The order of the low levels of Li₂H⁵⁺ (isosceles triangle with apex angle 120°, R = 1 bohr)

Two electrons move in the continuum around fixed nuclei: Li(1) and H are each a distance R from Li(2), at an angle of 120°, where R = 1. In atomic units Ĥ = h₁ + h₂ + 1/r₁₂, with h = −∇²/2 − 3/r_Li(1) − 3/r_Li(2) − 1/r_H. Energies omit the nuclear repulsion, 3/1 + 9/1 + 3/1.732 ≈ 13.732. The point group is Cs, with Li(1) at (0.65, 0, 0), Li(2) at (−0.33, −0.19, 0) and H at (−0.98, 0.57, 0). Levels are numbered 1¹A′, 2¹A′, … in each sector. How much of their order can be proved?

Bounds are rounded outwards (lower ones down, upper ones up). Gaps come from the printed numbers.

The states of h below −2.03 are counted by the eigenvalues above 1 of its Birman–Schwinger kernel. Expanding that in 1518 Sturmians, with a bound on the rest, shows that eigenvalue number 14 is at most 0.96, so there are only 13: 9×a′ + 4×a″. Gaussian orbitals |i⟩ approximate those, and 5×a′ + 2×a″ more allow for correlation. Bounds on their residuals prove h ≥ Σ eᵢ|i⟩⟨i| − 2.03(1 − P), where P projects on all 20. These are the main ones used below, with their radius about the centre of charge, their mean inverse distance from each kind of centre (which shows where they sit) and their e:

orbital | √⟨r²⟩ | ⟨1/r_Li(1)⟩ | ⟨1/r_Li(2)⟩ | ⟨1/r_H⟩ | e
1a′ | 0.653 | 1.84 | 2.31 | 0.84 | −9.005
2a′ | 0.816 | 2.35 | 1.90 | 0.80 | −7.112
3a′ | 1.16 | 0.86 | 1.11 | 1.20 | −4.411
1a″ | 1.16 | 0.96 | 1.04 | 0.70 | −4.150
4a′ | 1.5 | 0.77 | 1.01 | 0.89 | −3.626

Without repulsion a configuration has its bare energy, the sum of its e. A state with an electron outside P is only known to lie above −9.005 − 2.03 = −11.035, a ceiling on every bound from these orbitals. Bazley's projection restores part of the repulsion: by Cauchy–Schwarz, 1/r₁₂ is at least the operator that is (Q r₁₂ Q)⁻¹ on a set Q of configurations and 0 elsewhere, so that replacement lowers every level. Here Q holds all 400 products, and the true Ĥ in the same space gives upper bounds (19 s). Each gap is relative to the level's distance below the one-electron ion at −9.002.

level | leading configuration (uncertified) | its bare energy | lower | upper | gap
1¹A′ | (1a′)² 97% | −9.005 − 9.005 = −18.010 | −16.604 | −16.511 | 1.2%
1³A′ | 1a′ 2a′ over 99% | −9.005 − 7.112 = −16.117 | −15.185 | −15.159 | 0.42%
2¹A′ | 1a′ 2a′ 96% | −9.005 − 7.112 = −16.117 | −14.460 | −14.275 | 3.5%
3¹A′ | (2a′)² 94% | −7.112 − 7.112 = −14.224 | −12.919 | −12.774 | 3.8%
2³A′ | 1a′ 3a′ 98% | −9.005 − 4.411 = −13.416 | −12.590 | −12.563 | 0.76%
4¹A′ | 1a′ 3a′ 96% | −9.005 − 4.411 = −13.416 | −12.466 | −12.396 | 2.1%
1³A″ | 1a′ 1a″ 98% | −9.005 − 4.150 = −13.155 | −12.308 | −12.280 | 0.85%
1¹A″ | 1a′ 1a″ 97% | −9.005 − 4.150 = −13.155 | −12.186 | −12.123 | 2.0%
3³A′ | 1a′ 4a′ 98% | −9.005 − 3.626 = −12.631 | −11.913 | −11.883 | 1.0%
5¹A′ | 1a′ 4a′ 96% | −9.005 − 3.626 = −12.631 | −11.821 | −11.746 | 2.7%

The same calculation puts every other level at −11.428 or above, so exactly 6·1 + 4·3 = 18 states lie lower, counting each level's spin and spatial degeneracy. The proved order is 1¹A′ < 1³A′ < 2¹A′ < 3¹A′ < 2³A′ < 4¹A′ < 1³A″ < 1¹A″ < 3³A′ < 5¹A′.

Separate Temple–Lehmann bounds with correlated Gaussians narrow 1¹A′ to [−16.518418, −16.518313], 1³A′ to [−15.1610429, −15.1609713], 2¹A′ to [−14.29251, −14.29166] and 1³A″ to [−12.285084, −12.284255].

Where one configuration makes up at least half of both a triplet and a singlet of the same symmetry, the best of these enclosures test Hund's rule. The means are those of the pure configuration in each spin:

configuration | levels | ⟨r₁₂⟩ | ⟨1/r₁₂⟩ | singlet − triplet | lower level
1a′ 2a′ | 1³A′, 2¹A′ | 1.17, 0.697 | 0.966, 1.96 | [0.8684613, 0.8693829] | triplet
1a′ 3a′ | 2³A′, 4¹A′ | 1.33, 1.20 | 0.879, 1.09 | [0.097, 0.194] | triplet
1a′ 1a″ | 1³A″, 1¹A″ | 1.30, 1.16 | 0.901, 1.11 | [0.098255, 0.162084] | triplet
1a′ 4a′ | 3³A′, 5¹A′ | 1.53, 1.49 | 0.767, 0.937 | [0.062, 0.167] | triplet